20 free fermions in a floor plan of twelve rectangles

A B C D ·
· E F G H
I J K L ·

The lettered columns are 1, 1, 1, 1 and 2 wide, and the rows, from the top, 2, 2 and 3 high. Spinless fermions fill the lowest 20 levels λₙ of the continuum −∇² in their union, which has hard walls. Bound each level and the total energy. Is Weyl's two-term formula a bound?

Bounds are rounded outwards (lower ones down, upper ones up). Gaps and percentages come from the printed numbers.

With area 30, the Li–Yau bound on the sum is 2π×20²/30 ≥ 83.77. Cutting the region into rectangles, and freeing each side that isn't entirely wall, lowers every level. A rectangle's levels are π² times the sum of (half-waves/length)² along x and y:

piece | size | hard on | levels/π²
ABCD | 4×2 | left, right, top | (1/4)² + (1/4)² = 1/8; (1/2)² + (1/4)² = 5/16; (1/4)² + (3/4)² = 5/8; (3/4)² + (1/4)² = 5/8; (1/2)² + (3/4)² = 13/16; too high: 1 + (1/4)² = 17/16
EFG | 3×2 | left | (1/6)² + 0 = 1/36; (1/2)² + 0 = 1/4; (1/6)² + (1/2)² = 5/18; (1/2)² + (1/2)² = 1/2; (5/6)² + 0 = 25/36; (5/6)² + (1/2)² = 17/18; too high: (1/6)² + 1 = 37/36
H | 2×2 | right, bottom, top | (1/4)² + (1/2)² = 5/16; (3/4)² + (1/2)² = 13/16; too high: (1/4)² + 1 = 17/16
IJKL | 4×3 | left, right, bottom | (1/4)² + (1/6)² = 13/144; (1/2)² + (1/6)² = 5/18; (1/4)² + (1/2)² = 5/16; (1/2)² + (1/2)² = 1/2; (3/4)² + (1/6)² = 85/144; (1/4)² + (5/6)² = 109/144; (3/4)² + (1/2)² = 13/16; (1/2)² + (5/6)² = 17/18; too high: 1 + (1/6)² = 37/36

Hard partitions raise every level:

piece | size | levels/π²
ABCD | 4×2 | (1/4)² + (1/2)² = 5/16; (1/2)² + (1/2)² = 1/2; (3/4)² + (1/2)² = 13/16; (1/4)² + 1 = 17/16; (1/2)² + 1 = 5/4; 1 + (1/2)² = 5/4; too high: (3/4)² + 1 = 25/16
EFGH | 5×2 | (1/5)² + (1/2)² = 29/100; (2/5)² + (1/2)² = 41/100; (3/5)² + (1/2)² = 61/100; (4/5)² + (1/2)² = 89/100; (1/5)² + 1 = 26/25; (2/5)² + 1 = 29/25; 1 + (1/2)² = 5/4; too high: (3/5)² + 1 = 34/25
IJKL | 4×3 | (1/4)² + (1/3)² = 25/144; (1/2)² + (1/3)² = 13/36; (1/4)² + (2/3)² = 73/144; (3/4)² + (1/3)² = 97/144; (1/2)² + (2/3)² = 25/36; (3/4)² + (2/3)² = 145/144; (1/4)² + 1 = 17/16; 1 + (1/3)² = 10/9; (1/2)² + 1 = 5/4; too high: 1 + (2/3)² = 13/9

Crouzeix–Raviart levels μₙ on triangles of diameter at most h give 1/λₙ ≤ 1/μₙ + (0.1893h)² (Liu). This proves λ₂₂ ≥ 11.6, which lets the Lehmann–Goerisch method turn 21 piecewise polynomial Ritz functions into lower bounds. Level by level, there are four lower bounds and two upper ones:

n | ≥ cut | ≥ enclosing 6×7 box | ≥ Liu | ≥ Lehmann | ≤ Ritz | ≤ partitioned
1 | 0.27 | 0.47 | 1.02 | 1.0329 | 1.0330 | 1.72
2 | 0.89 | 1.07 | 1.54 | 1.5563 | 1.5564 | 2.87
3 | 1.23 | 1.29 | 2.38 | 2.4014 | 2.4015 | 3.09
4 | 2.46 | 1.90 | 3.18 | 3.2126 | 3.2127 | 3.57
5 | 2.74 | 2.08 | 3.35 | 3.3876 | 3.3877 | 4.05
6 | 2.74 | 2.66 | 3.93 | 3.9662 | 3.9663 | 4.94
7 | 3.08 | 2.90 | 4.30 | 4.3477 | 4.3478 | 5.01
8 | 3.08 | 3.27 | 4.89 | 4.9480 | 4.9481 | 6.03
9 | 3.08 | 3.49 | 5.70 | 5.7669 | 5.7670 | 6.65
10 | 4.93 | 4.28 | 5.96 | 6.0301 | 6.0302 | 6.86
11 | 4.93 | 4.31 | 6.51 | 6.6106 | 6.6107 | 8.02
12 | 5.82 | 4.58 | 6.98 | 7.0855 | 7.0857 | 8.79
13 | 6.16 | 5.19 | 7.87 | 7.9961 | 7.9962 | 9.94
14 | 6.16 | 5.30 | 8.02 | 8.1375 | 8.1378 | 10.27
15 | 6.85 | 5.69 | 8.14 | 8.2891 | 8.2893 | 10.49
16 | 7.47 | 6.13 | 9.41 | 9.6022 | 9.6025 | 10.49
17 | 8.01 | 6.19 | 9.92 | 10.1616 | 10.1622 | 10.97
18 | 8.01 | 7.05 | 10.30 | 10.5199 | 10.5213 | 11.45
19 | 8.01 | 7.50 | 10.43 | 10.6336 | 10.6367 | 12.34
20 | 9.32 | 7.52 | 10.69 | 10.9634 | 10.9652 | 12.34

Below, bracketing sums the cut and partitioned columns, and the finer Liu row and the last row sum theirs. The other rows are separate runs. Rows with a polynomial degree use Lehmann–Goerisch and Ritz, on meshes that are plain or graded towards the re-entrant corners. Liu's totals are compared with the last upper bound.

method | size | total ≥ | total ≤ | gap/upper | time
bracketing | 4 and 3 pieces | 95 | 150 | 37% | –
Liu, h = 0.75 | 610 edges | 102.0 | – | 19% | 60 ms
Liu, h = 0.19 | 10072 edges | 124.5 | – | 1.7% | 1.6 s
degree 2 | 187 functions | no bound, as Ritz value 21 is 12.08 | 133.2 | – | 20 ms
degree 3 | 439 functions | 120.1 | 127.4 | 5.7% | 60 ms
degree 3, graded | 865 functions | 123.3 | 127.1 | 3.0% | 0.1 s
degree 5, graded | 3681 functions | 126.6492 | 126.6583 | 0.0072% | 0.4 s

With perimeter 28, Weyl's (30λ − 28√λ)/(4π) = n − 1/2 gives 1.26, 1.92, 2.53, 3.11, 3.67, 4.22, 4.76, 5.29, 5.81, 6.33, 6.84, 7.35, 7.85, 8.35, 8.85, 9.35, 9.84, 10.3, 10.8, 11.3. It is over 0.6% too high for n = 1, 2, 3, 5, 6, 7, 8, 9, 10, 11, 12, 14, 15, 19 and 20 and over 0.6% too low for n = 4, 13, 16, 17 and 18, so it bounds the levels from neither side. Its total is 130.